The saturation field of the extended Hubbard model on a chain with triangles and four sites per cell

Spin-½ electrons move on an infinite one-dimensional lattice with sites A, B, C and D in each cell. Each cell's bonds, with the far end's cell offset in brackets, are of four types:
  α: A–B, A–D
  β: A–C, C–A(1)
  γ: B–D
  δ: C–C(1)
Coordination numbers are 4 for A and C, and 2 for B and D.

  H = Σ_bonds [−t T_ij + V n_i n_j] + Σ_sites U d_i,

with T_ij = Σ_σ (c†_iσ c_jσ + h.c.), n_i = n_i↑ + n_i↓ and d_i = n_i↑ n_i↓. Here t = 1, V = 1 and U = 12. There is n = 1 electron per site. A field adds −ω times the total Sᶻ. What is the least ω = ω_c at which the state with all spins up is a ground state?

Bounds are rounded outwards (lower ones down, upper ones up), and Lanczos's values of Δ up. Percentages come from the printed bounds.

A lower bound on ω_c. The polarized state cannot hop, and is an eigenstate of H with energy 1.5 per site. If one flipped spin changes H by Δ, a dilute gas of them wins for ω < −Δ. Apply S⁻_C, summed over the cells R with phase exp(ikR) at k = π. Lanczos's recursion from this state has the diagonal elements 0, 11, 11.7, ≈12.161, ≈11.754 and squared couplings 12, 10, 2783/300, ≈13.477. Numbers marked ≈ are rounded from exact fractions, which the later steps use. Two vectors give Δ = 5.5 − √(30.25 + 12) ≤ −1.0000, and further ones −1.0637, −1.0677 and −1.0680.
A larger basis has every configuration, up to translation, that H reaches in a few steps from a flip within one site. With 152 of them, the lowest Δ is about −1.010 at k = 0, −1.011 at π/6, −1.014 at π/3, −1.020 at π/2, −1.034 at 2π/3, −1.055 at 5π/6 and −1.068 at π. At k = π the proved bounds are:
steps | configurations | ω_c is at least
1 | 16 | 1.0195
2 | 32 | 1.0657
3 | 56 | 1.0679
4 | 88 | 1.0680
Going on to 344 configurations adds nothing at this precision.
The flip can also fall apart. A hole at k = π changes H by at most −6.0000, and a distant down electron at k = 0 by at most 12.0000, which together prove nothing.

An upper bound. Spread the terms of one cell of H − ωSᶻ − μ Σ n_i over equivalent places in a cluster operator h, or in several (I, II, …). The whole is then a positive sum of symmetric copies of these, so if all spins up is lowest in each, it is an exact ground state. The table has the least ω for which this was proved, with each type of term's total shared equally and with the shares optimized. In equal sharing, each of several clusters counts once for every symmetric copy that it has per cell. The equivalent sites are B ~ D. Sites are named by position, so B1 is site B of cell 1.
row | sites | bonds | equal weights | optimized | excess over 1.068 | seconds
(a) | B0 D0; A0 B0; A0 C0; C0 C1 | 1γ; 1α; 1β; 1δ | 4.945 | 3.526 | 230% | 0.1
(b) | A0 B0 D0; C0 A1 C1 | 2α 1γ; 2β 1δ | 2.151 | 1.820 | 70% | 0.2
(c) | A0 B0 C0 D0; C0 A1 B1 C1 | 2α 1β 1γ; 1α 2β 1δ | 3.520 | 1.818 | 70% | 0.7
(d) | C0 A1 B1 C1 D1 | 2α 2β 1γ 1δ | 1.816 | 1.816 | 70% | 0.1
(e) | A0 C0 A1 B1 C1 D1 | 2α 3β 1γ 1δ | 2.061 | 1.780 | 67% | 1
(f) | C0 A1 B1 C1 D1 A2 C2 | 2α 4β 1γ 2δ | 1.987 | 1.199 | 12% | 3

Row (a), with sites numbered from 1 as listed, has bonds γ 12 in I, α 12 in II, β 12 in III and δ 12 in IV. At ω = 3.53 and μ = 8.564, take
  h on I = −T_12 + 2.723(d_1 + d_2)/2 + n_1 n_2 − 4.489(n_1 + n_2)/2 − 3.66(Sᶻ_1 + Sᶻ_2)/2.
  h on II = −2 T_12 − 0.315 d_1 + 21.277 d_2 + 2 n_1 n_2 − 1.843 n_1 − 12.639 n_2 − 0.966 Sᶻ_1 − 3.4 Sᶻ_2.
  h on III = −2 T_12 + 12.315 d_1 + 2.685 d_2 + 2 n_1 n_2 − 6.721 n_1 − 1.906 n_2 − 2.564 Sᶻ_1 − 1.765 Sᶻ_2.
  h on IV = −T_12 + 9.315(d_1 + d_2)/2 + n_1 n_2 − 6.658(n_1 + n_2)/2 − 1.765(Sᶻ_1 + Sᶻ_2)/2.
All spins up has −5.319, −14.665, −8.7915 and −6.5405. With Sᶻ lower by ½, 1, 3/2, … the lowest levels exceed that by about 0.03, 0.003, 1.86, 3.66 on I; 0.0008, 0.003, 3.32, 4.37 on II; 0.11, 0.002, 2.58, 4.33 on III; 1.77, 0.001, 2.65, 1.77 on IV. So ω_c ≤ 3.53. The table's 3.526 has a separate certificate, not shown, with less rounded coefficients.

Row (b) has bonds α 12 13, γ 23 in I and β 12 23, δ 13 in II. At ω = 1.83 and μ = 6.178, take
  h on I = −2(T_12 + T_13)/2 − T_23 − 0.241 d_1 + 24(d_2 + d_3)/2 + 2(n_1 n_2 + n_1 n_3)/2 + n_2 n_3 − 1.915 n_1 − 12.356(n_2 + n_3)/2 − 0.833 Sᶻ_1 − 3.66(Sᶻ_2 + Sᶻ_3)/2.
  h on II = −2(T_12 + T_23)/2 − T_13 + 12.241 d_2 + 12(d_1 + d_3)/2 + 2(n_1 n_2 + n_2 n_3)/2 + n_1 n_3 − 4.263 n_2 − 6.178(n_1 + n_3)/2 − 0.997 Sᶻ_2 − 1.83(Sᶻ_1 + Sᶻ_3)/2.
All spins up has −13.5175 and −8.8545. The levels exceed that by about 0.002, 0.006, 1.08, 1.83, 3.60, 4.49 on I; 0.55, 0.005, 0.008, 1.00, 2.46, 2.83 on II. So ω_c ≤ 1.83. The table's 1.820 has a separate certificate.

Row (f) is best, and equal weights reach only 1.816. Result: 1.068 ≤ ω_c ≤ 1.199. So no larger complex can lie more than 0.131 per flip below the best of the trial states. The upper bound comes from row (f), by a separate certificate that is not shown.